The vertical singlet–triplet gap of BP, by partitioning

BP has a bond of 1.74 Å, with z pointing from B to P. Ĥ is the Coulomb Hamiltonian of 8 electrons (12 more are frozen) in 8 orbitals: 5σ² 6σ² 2π³ 7σ¹ of Hartree–Fock (ROHF) in cc-pVTZ, and the 3 virtual combinations closest to the STO-3G space. Its rounded integrals define a finite-basis problem, not the continuum one. Energies are in mEh, with totals counted from E(ROHF) = −365.308 Eh. The spin-averaged Fock levels are 5σ −816 (65% on P), 6σ −479 (75% on P), 2π −337/−194, 7σ −193 (92% on B), 3π 202/217 and 8σ 594 (53% on P). Percentages are uncertified weights of orbitals on atoms and, below, of vectors in excitations i → a of the ROHF determinant (only the largest are listed). The active orbitals are then relaxed to minimize the mean energy of the two states below (CASSCF), and keep their names.

Bound G = E(triplet) − E(singlet) between the lowest states of each spin in these orbitals (labels in C₂v), from growing sets of perturbatively selected configurations. Bounds are rounded outwards. Widths are taken from the printed bounds; other table entries, intermediate steps and diagnostics use unrounded values.

As an exception, the bounds on G come from the printed bounds on the two energies. The Ritz bound U is rounded up.

Each set starts from the heaviest configuration in its spin's lowest state, as found by an untimed diagonalization. The kept configurations give a Ritz bound U, with residual r. Replacing Ĥ's block among the others by anything smaller gives a lower bound, as a small Schur complement. Two choices are a flat floor q, and a scaled diagonal U + κ(D − U), with D each configuration's mean energy. The best q and κ are found from that whole block, and proved by Cholesky factorizations. For small r, the scaled bound is usually about U − e₂/κ, where e₂ = Σr²/(D − U) is the second-order correction.

The singlet (432 ¹B₂ states) starts from ROHF's occupations. Its largest second-order terms are 32.9 (2π² → 3π²), 18.2 (6σ 2π → 3π 8σ) and 7.74 (6σ² → 3π²). With a residual norm of 272.45 and q = 116, the flat bound is 69.00 − √(47.00² + 272.45²) ≈ −207.5.
kept | ms | U | ‖r‖ | q | flat bound | e₂ | κ | scaled bound | state that limits κ
1 | 62 | 22.0 | 272 | 116 | −207.5 | 97.3 | 0.28 | −159.4 | 62% 2π → 3π
4 | 60 | −3.7 | 223 | 128 | −173.1 | 54.9 | 0.35 | −117.2 | 46% 2π → 3π
15 | 50 | −27.3 | 187 | 185 | −137.9 | 32.0 | 0.43 | −93.0 | 61% 6σ → 7σ
40 | 60 | −50.9 | 104 | 219 | −112.1 | 7.87 | 0.50 | −70.3 | 57% 6σ → 7σ
95 | 76 | −56.6 | 63.2 | 237 | −78.6 | 2.36 | 0.61 | −60.9 | 38% 6σ 7σ → 3π²
194 | 120 | −58.65 | 28.7 | 244 | −61.98 | 0.444 | 0.63 | −59.40 | 24% 6σ 2π → 7σ 3π
With 95 kept, the scaled bound is 1.8 under the uncertified −59.114, and the flat one 19. Plain U − e₂ is no bound: with 4 kept it gives −58.6, above that −59.114.

The triplet (592 ³B₂ states) starts from ROHF's occupations. Its largest second-order terms are 34.2 (2π² → 3π²), 19.3 (6σ 2π → 3π 8σ) and 7.74 (6σ² → 3π²). With a residual norm of 271.36 and q = 87, the flat bound is 44.76 − √(42.24² + 271.36²) ≈ −229.9.
kept | ms | U | ‖r‖ | q | flat bound | e₂ | κ | scaled bound | state that limits κ
1 | 130 | 2.6 | 271 | 87 | −229.9 | 99.0 | 0.26 | −184.7 | 53% 6σ → 7σ
5 | 120 | −23.3 | 220 | 98 | −194.8 | 53.6 | 0.31 | −144.0 | 56% 6σ → 7σ
17 | 120 | −32.8 | 203 | 113 | −178.0 | 42.3 | 0.35 | −128.1 | 61% 6σ → 7σ
51 | 120 | −61.7 | 123 | 164 | −173.4 | 11.7 | 0.50 | −91.9 | 56% 6σ → 7σ
124 | 130 | −71.4 | 60.6 | 196 | −91.2 | 2.22 | 0.61 | −75.4 | 30% 2π → 3π
272 | 270 | −72.9 | 34.8 | 206 | −112.4 | 0.676 | 0.64 | −74.1 | 40% 6σ 2π → 7σ 3π
With 124 kept, the scaled bound is 1.7 under the uncertified −73.678, and the flat one 18. Plain U − e₂ is no bound: with 51 kept it gives −73.4, above that −73.678. Ignoring the signs outside the kept 124, as Gershgorin's discs do, would cut κ from 0.61 to −0.16.

Factorizations show that no other symmetry of either spin in this space falls below its bound. Row by row, with the better lower bound, G lies in [−206.7, 162.0], [−140.3, 93.9], [−100.8, 60.2], [−41.0, 8.6], [−18.8, −10.5] and [−15.45, −13.50]. The last is [−0.421, −0.367] eV, with a width of 13% of the uncertified |G| = 14.56 mEh. In this space the triplet is lower, as row 5 is the first to show.

Varying B–P, with new orbitals and about 45% kept:
B–P | singlet | energy | triplet | energy | G
1.50 Å | ¹A₁, 57% 7σ → 2π | [−30.8, −29.3] | ³B₂, 92% ROHF's occupations | [−22.26, −21.46] | [7.04, 9.34]
1.74 Å | ¹B₂, 88% ROHF's occupations | [−59.40, −58.65] | ³B₂, 90% ROHF's occupations | [−74.1, −72.9] | [−15.45, −13.50]
2.00 Å | ¹B₂, 83% ROHF's occupations | [−42.5, −41.2] | ³B₂, 85% ROHF's occupations | [−56.1, −54.2] | [−14.9, −11.7]
2.30 Å | ¹B₂, 69% ROHF's occupations | [3.0, 5.3] | ³A₂, 83% 2π → 7σ | [−27.0, −24.8] | [−32.3, −27.8]
2.80 Å | ¹A₂, 65% 2π → 7σ | [50.49, 50.99] | ³A₂, 64% 2π → 7σ | [3.99, 4.45] | [−47.00, −46.04]

So G has opposite signs at 1.50 Å and 1.74 Å.